Frustrating spins 3/2 and 5/2 on a square with coupled diagonals

Site 1 has spin s = 5/2; sites 2, 3, 4 have spin s = 3/2. H = Σ J Sᵢ·Sⱼ over 6 bonds:
J = 3 on 2–3, 3–4
J = 2 on 1–2, 1–4
J = x on 1–3, 2–4
As x rises from 0, bound the first point x* at which the ground state's total spin changes.

Bounds are rounded outwards (lower ones down, upper ones up), and the intercepts and slopes of the states' lines are rounded up. Percentages come from the printed bounds.

Write H = A + xB. For x ≤ 0, Lieb–Mattis applies to the sublattices {1,3} and {2,4}, of spins 5/2 + 3/2 = 4 and 2×3/2 = 3, so S = 1. Let E be the lowest energy with S = 1, and F that of the other 7 sectors. Certified diagonalization (<0.1 s) gives, at x = 0:
S | multiplets | energy ≥ | slope ⟨B⟩ ≤
0 | 3 | −27.501 | 2.001
1 | 9 | −35.712 | 5.967
2 | 12 | −31.122 | 5.904
3 | 12 | −24.196 | 5.820
4 | 10 | −14.878 | 5.737
The 3 sectors left out have energy ≥ −3.073.

Split B into solvable pieces:
  S₁·S₃ ≥ −(3/2)×(5/2 + 1) = −5.25
  S₂·S₄ ≥ −(3/2)×(3/2 + 1) = −3.75
So B ≥ −5.25 − 3.75 = −9. By Weyl, F ≥ −31.122 − 9x while E's state at x = 0 gives E ≤ −35.711 + 5.967x, so x* ≥ 4.589/14.967 ≥ 0.306.

E and F are concave, so they lie above their chords and below their states' lines ⟨A⟩ + x⟨B⟩. The spin holds while one of E's lines is under F's chords, and has changed once one of F's lines is under E's chords.
x = 4: E ≥ −36.001 with line 0.001 − 8.999x, and F ≥ −34.501 (S = 0) with line −2.499 − 7.999x.
  −35.711 + 5.967x minus F's chord is −4.589 at 0 and 22.658 at 4, so x* ≥ 4×4.589/27.247 ≥ 0.67.
x = 2: E ≥ −24.001 with line −34.799 + 5.401x, and F ≥ −23.501 (S = 0) with line −27.499 + 2.001x.
  [0, 2] is safe: at worst, at 2, −23.997 < −23.501.
  −34.799 + 5.401x minus F's chord is −0.496 at 2 and 21.306 at 4, so x* ≥ 2 + 2×0.496/21.802 ≥ 2.04.
x = 3: E ≥ −27.001 with line 0.001 − 8.999x, and F ≥ −26.501 (S = 0) with line −2.499 − 7.999x.
  −34.799 + 5.401x minus F's chord is −0.496 at 2 and 7.905 at 3, so x* ≥ 2 + 1×0.496/8.401 ≥ 2.05.
x = 2.5: E ≥ −22.501 with line 0.001 − 8.999x, and F ≥ −22.501 (S = 0) with line −2.499 − 7.999x.
  −34.799 + 5.401x minus F's chord is −0.496 at 2 and 1.2045 at 2.5, so x* ≥ 2 + 0.5×0.496/1.7005 ≥ 2.14.
x = 2.2: E ≥ −22.9682 with line −33.6211 + 4.8423x, and F ≥ −23.1001 (S = 0) with line −27.4999 + 2.0001x.
  −33.6211 + 4.8423x minus F's chord is −0.4355 at 2 and 0.13206 at 2.2, so x* ≥ 2 + 0.2×0.4355/0.56756 ≥ 2.1534.
  −27.4999 + 2.0001x minus E's chord is 0.5013 at 2 and −0.13148 at 2.2, so x* ≤ 2 + 0.2×0.5013/0.63278 ≤ 2.1585.

So 2.1534 ≤ x* ≤ 2.1585. The width is 0.24% of the lower end, and Weyl's bound reached 14% of that end. To first order in x, S = 0 would cross at (−27.501 + 35.712)/(5.967 − 2.001) ≈ 2.07. Classical spins start to cant near 1.89. Further diagonalization finds a ground state with S = 0 at x = 2.17; S = 1 at x = 3, 4, 6, 10 and 20.